Ground state of a quantum graph with one independent loop and seven Dirichlet ends

The wires are AB, AC, FG, GJ, AO, GO, HO, IO, JO of length 1; CD, CE, CF, EJ, FH, HI, EO, IO of length 2. On each, the Hamiltonian is −d²/dx². At an end marked O, ψ = 0. At the vertices A to J, ψ is continuous and its outgoing slopes add up to zero. Bound the lowest level λ₁.

Bounds are rounded outwards (lower ones down, upper ones up), and the tabulated energies are rounded up. Gaps come from the printed bounds.

The total length is 25, and cutting AB or CD would isolate a part from O, so rearrangement onto an interval with one free end gives λ₁ ≥ π²/2500 ≥ 0.00394.

The torsion function w solves −w″ = 1. Its vertex values, named after the vertices, obey Σ(own − neighbour's)/ℓ = Σℓ/2, summed over a vertex's wires, of lengths ℓ:

6A − 2B − 2C = 3
−2A + 2B = 1
−2A + 5C − D − E − F = 7
−C + D = 2
−C + 3E − J = 6
−C + 4F − 2G − H = 5
−2F + 6G − 2J = 3
−F + 4H − I = 5
−H + 4I = 5
−E − 2G + 5J = 4

So (A, B, C, D, E, F, G, H, I, J) = (893, 988, 1406, 1786, 1058, 1070, 661, 602, 388, 628)/190.

wire | ℓ | w, with x from the first end | maximum | ∫w | ∫w²
AB | 1 | 47/10 + x − x²/2 | 26/5 at B | 151/30 | 25.36
AC | 1 | 47/10 + 16x/5 − x²/2 | 37/5 at C | 92/15 | 38.23
CD | 2 | 37/5 + 2x − x²/2 | 47/5 at D | 262/15 | 153.25
CE | 2 | 37/5 + 8x/95 − x²/2 | 7.404 at x = 8/95 | 13.64 | 93.56
CF | 2 | 37/5 + 11x/95 − x²/2 | 7.407 at x = 11/95 | 13.70 | 94.39
EJ | 2 | 529/95 − 5x/38 − x²/2 | 5.568 at E | 9.54 | 46.41
FG | 1 | 107/19 − 157x/95 − x²/2 | 107/19 at F | 4.64 | 21.90
FH | 2 | 107/19 − 22x/95 − x²/2 | 107/19 at F | 142/15 | 45.86
GJ | 1 | 661/190 + 31x/95 − x²/2 | 3.532 at x = 31/95 | 3.48 | 12.08
HI | 2 | 301/95 + 83x/190 − x²/2 | 3.264 at x = 83/190 | 5.88 | 17.53
AO | 1 | 47/10 − 21x/5 − x²/2 | 47/10 at A | 73/30 | 7.76
EO | 2 | 529/95 − 339x/190 − x²/2 | 5.568 at E | 6.24 | 24.65
GO | 1 | 661/190 − 283x/95 − x²/2 | 3.479 at G | 1.82 | 4.33
HO | 1 | 301/95 − 507x/190 − x²/2 | 3.168 at H | 1.67 | 3.62
IO | 2 | 194/95 − 2x/95 − x²/2 | 2.042 at I | 2.71 | 4.41
IO | 1 | 194/95 − 293x/190 − x²/2 | 2.042 at I | 1.10 | 1.57
JO | 1 | 314/95 − 533x/190 − x²/2 | 3.305 at J | 1.74 | 3.93

For a positive function, the least value of −w″/w is a lower bound (Barta), so λ₁ ≥ 1/max w ≥ 0.1063. As a trial state, w gives λ₁ ≤ ∫w/∫w² ≈ 106.7/598.8, at most 0.1782.

Grounding one more vertex (ψ = 0 there) gives a lowest level of at most λ₂. The new torsion function peaks at 6.518 for A, 8.064 for B, 3.261 for C, 5.061 for D, 7.200 for E, 7.147 for F, 8.406 for G, 170/19 for H, 9.320 for I and 8.622 for J. With C grounded it has A = 1, B = 3/2, D = 2, E = 1097/399, F = 795/266, G = 128/57, H = 983/399, I = 1489/798, J = 299/133 and peaks on FH, so Barta gives λ₂ ≥ 0.306.

With more digits, the energy of w is 106.6728/598.8369 ≈ 0.178133, and its variance is 25/598.8369 − 0.178133² ≈ 0.010016. Temple's bound is 0.178133 − 0.010016/(0.306 − 0.178133), so λ₁ ≥ 0.0998, no better than Barta's 0.1063. Each further step solves −v″ = w and replaces w by v. The table gives its energy and variance, and Temple's bound both with λ₂ ≥ 0.306 and with λ₂ ≥ 0.458, which an exact count of levels proves.

step | upper | variance | lower, with 0.306 | with 0.458 | smaller gap/upper | time so far
1 | 0.17814 | 0.010016 | 0.0998 | 0.1423 | 20% | <1 ms
2 | 0.1649073 | 0.000509 | 0.1612 | 0.1631 | 1.1% | 2 ms
3 | 0.163531 | 5.8×10⁻⁵ | 0.16312 | 0.16333 | 0.12% | 4 ms
4 | 0.163364 | 7.1×10⁻⁶ | 0.163314 | 0.163339 | 0.015% | 7 ms